A ring of 14 squares around 1/2 of a flux quantum

· · A B C D
E F G ○ H ·
I J K L M N

A flux f = 1/2 threads the hole ○, and the lettered unit squares are field-free, with Neumann walls. Bound the lowest eigenvalue λ₁ of the continuum magnetic Laplacian.

Bounds, including those on the difference between two levels, are rounded outwards (lower ones down, upper ones up). Gaps and that difference come from the printed bounds.

For an upper bound, let ψ have constant modulus, and let its phase change only across the strips from the hole to the outside: B, H and L of length 1; EFG of length 3. They add like resistors, to Σ1/length = 10/3, so λ₁ ≤ π²/(14×10/3) ≤ 0.212.

From below, split ψ into its means on the squares and a remainder, which costs at least π². That gives 1/λ₁ ≤ 1/a + 1/π², where a is the lowest level of the squares' graph Laplacian, with the phase π on KL. Less 0.066, that matrix has these Gaussian pivots:

square | neighbours | diagonal | pivot
A | B G | 1.934 | 1.934
B | A C | 1.934 | 1.417
C | B D H | 2.934 | 2.228
D | C | 0.934 | 0.485
E | F I | 1.934 | 1.934
F | E G J | 2.934 | 2.417
G | A F K | 2.934 | 1.699
H | C M | 1.934 | 1.012
I | E J | 1.934 | 1.278
J | F I K | 2.934 | 1.153
K | G J L | 2.934 | 0.623
L | K M | 1.934 | 0.329
M | H L N | 2.934 | 1.071
N | M | 0.934 | 0.00024

All 14 are positive, so a > 0.066 and λ₁ ≥ 0.0655. On Crouzeix–Raviart triangles of diameter h:

h | edges | Liu's bound | linear Ritz | gap/Ritz | time
1 | 96 | 0.0756 | 0.0991 | 24% | 9 ms
1/2 | 360 | 0.0811 | 0.0907 | 11% | 20 ms
1/4 | 1392 | 0.0836 | 0.0875 | 4.5% | 40 ms
1/8 | 5472 | 0.0847 | 0.0863 | 1.9% | 0.1 s

Given Liu's bound on a higher level, Lehmann–Goerisch with quartic elements encloses two.

f | graph bound | given | λ₁ | λ₂ | strips' bound
1/16 | 0.00141 | λ₃ ≥ 0.514 | 0.001852 to 0.001853 | 0.2492 to 0.2493 | 3π²/8960 ≤ 0.00331
1/8 | 0.00564 | λ₃ ≥ 0.515 | 0.007361 to 0.007362 | 0.2403 to 0.2404 | 3π²/2240 ≤ 0.0133
1/4 | 0.0219 | λ₃ ≥ 0.518 | 0.02862 to 0.02863 | 0.2082 to 0.2083 | 3π²/560 ≤ 0.0529
3/8 | 0.0464 | λ₃ ≥ 0.521 | 0.06048 to 0.06050 | 0.1662 to 0.1663 | 27π²/2240 ≤ 0.119
7/16 | 0.0590 | λ₃ ≥ 0.521 | 0.07695 to 0.07696 | 0.1467 to 0.1468 | 21π²/1280 ≤ 0.162
1/2 | 0.0655 | λ₃ ≥ 0.522 | 0.08548 to 0.08549 | 0.1371 to 0.1372 | 3π²/140 ≤ 0.212

At f = 1/2 they avoid crossing by 0.0516 to 0.0518, and the lower quartic state has these probabilities, in percent and uncertified:

   ·    ·  6.4  2.5  0.3  0.1
16.4 13.5  9.5    ○  0.4    ·
16.5 14.1 10.2  5.6  2.4  2.1